Two-electron density-matrix bounds for diphosphorus (P₂) at 2.7 Å, (8e, 7o)

The bond is stretched from 1.89 to 2.7 Å. H is the Coulomb Hamiltonian of 8 electrons in the 7 natural orbitals of a ¹Ag CASSCF/cc-pVTZ solution, with 11 inner orbitals (4 ag, 1 b₂g, 1 b₃g, 3 b₁u, 1 b₂u, 1 b₃u) kept full. This finite model is defined by its integrals in double precision, and its lower bounds say nothing about the continuum.

Orbitals (D2h labels; main atomic weights):
1 (b₁u): mainly s (σ); P 3s 90%
2 (ag): σ; P 3p 99%
3 (b₂u), 4 (b₃u): π; P 3p 100%
5 (b₂g), 6 (b₃g): π*; P 3p 100%
7 (b₁u): σ*; P 3p 95%

The determinant Φ with occupations |2222000⟩ lies at −681.2610 hartree. E is H's lowest singlet eigenvalue, in millihartree (mEh) from there, and −E will be called the correlation energy. How closely does each positivity condition bound E, and what does it forbid?

Energy bounds are rounded outwards (lower ones down, upper ones up). The gaps and percentages that follow come from the printed numbers, and are rounded down where marked ≥.

⟨H⟩ is linear in the one- and two-electron density matrices (the moments), so its minimum under conditions that every state obeys is a lower bound, here certified in interval arithmetic. The minimizing moments are called the optimum. With annihilators a, occupations n = a†a and their total N, ⟨B†B⟩ ≥ 0 for any linear combination B of monomials aa (D), a†a† (Q) or a†a (G). For aaa (T1) or a†aa (T2), the three-electron terms cancel in ⟨B†B + BB†⟩ ≥ 0. The moments are spin-invariant, and obey the sum rules ⟨X(N − 8)⟩ = ⟨XS_z⟩ = 0 for X = 1 or a†a. So the 8 electrons form 10 singlet and 18 triplet pairs, and the 6 holes 6 and 9. The 125 distinct moments fill blocks of these sizes.
operators | Ag | B₁g | B₂g | B₃g | Au | B₁u | B₂u | B₃u
D, Q, spin 0 | 8 | 2 | 3 | 3 | 2 | 4 | 3 | 3
D, Q, spin 1 | 1 | 2 | 3 | 3 | 2 | 4 | 3 | 3
G, spin 0 | 9 | 4 | 6 | 6 | 4 | 8 | 6 | 6
G, spin 1 | 9 | 4 | 6 | 6 | 4 | 8 | 6 | 6
T1, spin 1/2 | 16 | 12 | 14 | 14 | 12 | 16 | 14 | 14
T1, spin 3/2 | 5 | 6 | 4 | 4 | 6 | 2 | 4 | 4
T2, spin 1/2 | 49 | 36 | 43 | 43 | 36 | 50 | 43 | 43
T2, spin 3/2 | 21 | 18 | 18 | 18 | 18 | 18 | 18 | 18

H couples Φ by V = 120 mEh to a function with occupations |2220200⟩ that lies Δ = 129 above it, so those two alone reach about Δ/2 − √(V² + Δ²/4) = −72. Full CI (80 ¹Ag functions) gives a state Ψ with the leading weights |2222000⟩ 0.505, |2220200⟩ 0.111, |2202020⟩ 0.111, |2211110⟩ 0.111, |2200220⟩ 0.038, |2121101⟩ 0.026 and occupations 1.993, 1.836, 1.496, 1.496, 0.505, 0.505, 0.168. With such a weight, Φ may lie well above the Hartree–Fock determinant, which would make relative gaps look smaller. Ψ proves E ≤ −211.88 and is numerically exact, so a lower bound's gap to that is its own slack. Among cheaper upper bounds, CISD (20 functions) gives −163, CISDT (39 functions) gives −163 and CISDTQ (69 functions) gives −207.0.

In the ladder, Pauli caps each spin orbital at one electron. An eigenvalue is the least value of a condition's mean square over B with coefficients of norm 1, and the last column has those below −10⁻⁵ of the next two conditions, at each optimum.
conditions | E ≥ | gap | gap over −E | seconds | eigenvalues
D | −1932 | 1720.12 | 812% | 0.02 | Q −2.1, G −9.0
D+Pauli | −1875 | 1663.12 | 785% | 0.04 | Q −1.0, G −5.6
DQ | −1140 | 928.12 | 438% | 0.02 | G −2.0, T1 −0.49
DG | −250.7 | 38.82 | 18% | 0.03 | Q −0.20, T1 −0.16
DQG | −223.81 | 11.93 | 5.6% | 0.05 | T1 −0.021, T2 −0.041
DQG+T1 | −218.41 | 6.53 | 3.1% | 0.08 | T2 −0.018
DQG+T2 | −214.27 | 2.39 | 1.1% | 0.2 | –
DQG+T1+T2 | −214.27 | 2.39 | 1.1% | 0.3 | –

D alone lets orbital 2 [σ] hold 2.99 electrons, and Pauli closes 3.3% of the D gap.

The D+Pauli optimum violates Q, for example on orbitals 1 [mainly s (σ)] and 2 [σ]. Take B₁ = a†₁↑a†₁↓ and B₂ = a†₂↑a†₂↓.
rounded mean of | Ψ | D+Pauli
B₁†B₁ = (1−n₁↑)(1−n₁↓) = 1 − n₁↑ − n₁↓ + n₁↑n₁↓ | 0.003 | 1.272
B₂†B₂ = (1−n₂↑)(1−n₂↓) = 1 − n₂↑ − n₂↓ + n₂↑n₂↓ | 0.045 | 1.142
B₁†B₂ = a₁↓a₁↑a†₂↑a†₂↓ = a†₂↑a†₂↓a₁↓a₁↑ | 0.009 | −2.107
In the last column the cross term's size exceeds the Cauchy–Schwarz limit √(1.272×1.142) = 1.205. For B = B₁ + B₂, ⟨B†B⟩ = 1.272 + 1.142 − 2×2.107 = −1.800, against 0.066 in Ψ. In all, Q closes 44% of the D+Pauli gap. Imposing this 2×2 block alone gives E ≥ −1851, or 3.3% of the gain from Q. All of Q on these 2 orbitals gives E ≥ −1772, or 14% of that gain.

The DQ optimum violates G, for example on orbitals 2 [σ], 3 [π], 6 [π*] and 7 [σ*]. Take B₁ = a†₇↓a₆↓ and B₂ = a†₂↑a₃↑.
rounded mean of | Ψ | DQ
B₁†B₁ = n₆↓(1−n₇↓) = n₆↓ − n₆↓n₇↓ | 0.230 | 0.019
B₂†B₂ = (1−n₂↑)n₃↑ = n₃↑ − n₂↑n₃↑ | 0.060 | 0.014
B₁†B₂ = a†₆↓a₇↓a†₂↑a₃↑ = a†₂↑a†₆↓a₇↓a₃↑ | −0.070 | −0.372
In the last column the cross term's size exceeds the Cauchy–Schwarz limit √(0.019×0.014) = 0.016. For B = B₁ + B₂, ⟨B†B⟩ = 0.019 + 0.014 − 2×0.372 = −0.711, against 0.150 in Ψ. In all, G closes 99% of the DQ gap. Imposing this 2×2 block alone gives E ≥ −1137, or 0.3% of the gain from G. All of G on these 4 orbitals gives E ≥ −920, or 24% of that gain.

The DG optimum violates Q, for example on orbitals 1 [mainly s (σ)], 3 [π] and 6 [π*]. Take B₁ = a†₆↑a†₆↓, B₂ = a†₃↑a†₃↓ and B₃ = a†₁↑a†₁↓.
rounded mean of | Ψ | DG
B₁†B₁ = (1−n₆↑)(1−n₆↓) = 1 − n₆↑ − n₆↓ + n₆↑n₆↓ | 0.670 | 0.663
B₂†B₂ = (1−n₃↑)(1−n₃↓) = 1 − n₃↑ − n₃↓ + n₃↑n₃↓ | 0.174 | 0.133
B₃†B₃ = (1−n₁↑)(1−n₁↓) = 1 − n₁↑ − n₁↓ + n₁↑n₁↓ | 0.003 | 0.027
B₁†B₂ = a₆↓a₆↑a†₃↑a†₃↓ = a†₃↑a†₃↓a₆↓a₆↑ | −0.338 | −0.307
B₁†B₃ = a₆↓a₆↑a†₁↑a†₁↓ = a†₁↑a†₁↓a₆↓a₆↑ | −0.025 | −0.155
B₂†B₃ = a₃↓a₃↑a†₁↑a†₁↓ = a†₁↑a†₁↓a₃↓a₃↑ | 0.013 | −0.037
For B = B₁ + 2B₂ + 2B₃, the last column gives ⟨B†B⟩ = 0.663 + 4×0.133 + 4×0.027 − 4×0.307 − 4×0.155 − 8×0.037 = −0.841, against 0.030 in Ψ. In all, Q closes 69% of the DG gap. Imposing this 3×3 block alone gives E ≥ −244.2, or 24% of the gain from Q. All of Q on these 3 orbitals gives E ≥ −244.2, or 24% of that gain.

The DQG optimum violates T1, for example on orbitals 2 [σ], 3 [π], 6 [π*] and 7 [σ*]. Take B₁ = a₇↑a₃↓a₃↑, B₂ = a₆↑a₃↓a₂↑ and B₃ = a₆↓a₃↑a₂↑ (braces are anticommutators).
rounded mean of | Ψ | DQG
{B₁†, B₁} = n₃↑n₃↓n₇↑ + (1−n₃↑)(1−n₃↓)(1−n₇↑) = 1 − n₃↑ − n₃↓ − n₇↑ + n₃↑n₃↓ + n₃↑n₇↑ + n₃↓n₇↑ | 0.194 | 0.203
{B₂†, B₂} = n₂↑n₃↓n₆↑ + (1−n₂↑)(1−n₃↓)(1−n₆↑) | 0.041 | 0.045
{B₃†, B₃} = n₂↑n₃↑n₆↓ + (1−n₂↑)(1−n₃↑)(1−n₆↓) | 0.023 | 0.012
{B₁†, B₂} = [n₃↓ + (1−n₃↓)]a†₃↑a†₇↑a₆↑a₂↑ = a†₃↑a†₇↑a₆↑a₂↑ | −0.064 | −0.080
{B₁†, B₃} = −[n₃↑ + (1−n₃↑)]a†₃↓a†₇↑a₆↓a₂↑ = −a†₃↓a†₇↑a₆↓a₂↑ | −0.007 | 0.016
{B₂†, B₃} = [n₂↑ + (1−n₂↑)]a†₃↓a†₆↑a₆↓a₃↑ = a†₃↓a†₆↑a₆↓a₃↑ | 0.017 | 0.019
For B = B₁ + 2B₂ − 2B₃, the last column gives ⟨B†B + BB†⟩ = 0.203 + 4×0.045 + 4×0.012 − 4×0.080 − 4×0.016 − 8×0.019 = −0.105, against 0.086 in Ψ. In all, T1 closes 45% of the DQG gap. Imposing this 3×3 block alone gives E ≥ −223.67, or 2.6% of the gain from T1. All of T1 on these 4 orbitals gives E ≥ −222.36, or 27% of that gain.

The DQG optimum violates T2, for example on orbitals 2 [σ], 3 [π], 6 [π*] and 7 [σ*]. Take B₁ = a†₃↓a₂↓a₂↑ and B₂ = a†₆↑a₇↑a₂↑.
rounded mean of | Ψ | DQG
{B₁†, B₁} = n₂↑n₂↓(1−n₃↓) + (1−n₂↑)(1−n₂↓)n₃↓ = n₃↓ + n₂↑n₂↓ − n₂↑n₃↓ − n₂↓n₃↓ | 0.235 | 0.245
{B₂†, B₂} = n₂↑(1−n₆↑)n₇↑ + (1−n₂↑)n₆↑(1−n₇↑) | 0.030 | 0.009
{B₁†, B₂} = [n₂↑ + (1−n₂↑)]a†₂↓a†₆↑a₇↑a₃↓ = a†₂↓a†₆↑a₇↑a₃↓ | −0.070 | −0.064
In the last column the cross term's size exceeds the Cauchy–Schwarz limit √(0.245×0.009) = 0.047. For B = B₁ + 3B₂, ⟨B†B + BB†⟩ = 0.245 + 9×0.009 − 6×0.064 = −0.058, against 0.085 in Ψ. In all, T2 closes 80% of the DQG gap. Imposing this 2×2 block alone gives E ≥ −223.69, or 1.3% of the gain from T2. All of T2 on these 4 orbitals gives E ≥ −221.90, or 20% of that gain.

The DQG+T1 optimum violates T2, for example on orbitals 2 [σ], 3, 4 [π] and 5 [π*]. Take B₁ = a†₅↓a₅↑a₃↑, B₂ = a†₄↓a₄↑a₃↑ and B₃ = a†₂↓a₃↑a₂↑.
rounded mean of | Ψ | DQG+T1
{B₁†, B₁} = n₃↑n₅↑(1−n₅↓) + (1−n₃↑)(1−n₅↑)n₅↓ = n₅↓ + n₃↑n₅↑ − n₃↑n₅↓ − n₅↑n₅↓ | 0.0537 | 0.0524
{B₂†, B₂} = n₃↑n₄↑(1−n₄↓) + (1−n₃↑)(1−n₄↑)n₄↓ | 0.0260 | 0.0217
{B₃†, B₃} = n₂↑(1−n₂↓)n₃↑ + (1−n₂↑)n₂↓(1−n₃↑) | 0.0184 | 0.0186
{B₁†, B₂} = [n₃↑ + (1−n₃↑)]a†₄↓a†₅↑a₅↓a₄↑ = a†₄↓a†₅↑a₅↓a₄↑ | 0.0167 | 0.0119
{B₁†, B₃} = −[n₃↑ + (1−n₃↑)]a†₂↓a†₅↑a₅↓a₂↑ = −a†₂↓a†₅↑a₅↓a₂↑ | 0.0004 | −0.0042
{B₂†, B₃} = −[n₃↑ + (1−n₃↑)]a†₂↓a†₄↑a₄↓a₂↑ = −a†₂↓a†₄↑a₄↓a₂↑ | 0.0183 | 0.0204
For B = B₁ − 3B₂ + 3B₃, the last column gives ⟨B†B + BB†⟩ = 0.0524 + 9×0.0217 + 9×0.0186 − 6×0.0119 − 6×0.0042 − 18×0.0204 = −0.0487, against 0.0261 in Ψ. In all, T2 closes 63% of the DQG+T1 gap. Imposing this 3×3 block alone gives E ≥ −218.34, or 1.7% of the gain from T2. All of T2 on these 4 orbitals gives E ≥ −218.09, or 7.7% of that gain.

The optima's moments, here and above, are uncertified. In this selection, n with no arrow counts both spins, and S is an orbital's spin.
rounded mean of | Ψ | DQG+T1+T2 | DQG+T1 | DQG | DQ
n₁ | 1.993 | 1.993 | 1.989 | 1.988 | 1.986
n₂ | 1.836 | 1.834 | 1.834 | 1.838 | 1.115
n₃, n₄ | 1.496 | 1.515 | 1.522 | 1.502 | 1.098
n₅, n₆ | 0.505 | 0.487 | 0.483 | 0.498 | 0.903
n₇ | 0.168 | 0.170 | 0.169 | 0.172 | 0.898
a†₆↑a†₆↓a₃↓a₃↑ | −0.338 | −0.333 | −0.340 | −0.342 | −0.167
a†₇↑a†₇↓a₂↓a₂↑ | −0.194 | −0.192 | −0.195 | −0.202 | −0.091
a†₇↑a†₇↓a₁↓a₁↑ | −0.035 | −0.036 | −0.046 | −0.045 | −0.010
S₃·S₄ | −0.078 | −0.079 | −0.073 | −0.074 | 0.238
S₃·S₅ | −0.036 | −0.031 | −0.028 | −0.055 | −0.430

So −214.27 ≤ E ≤ −211.88. CISD provably holds at least 163/223.81 ≥ 72.8% of the correlation energy by DQG, and 163/214.27 ≥ 76.0% by DQG+T1+T2.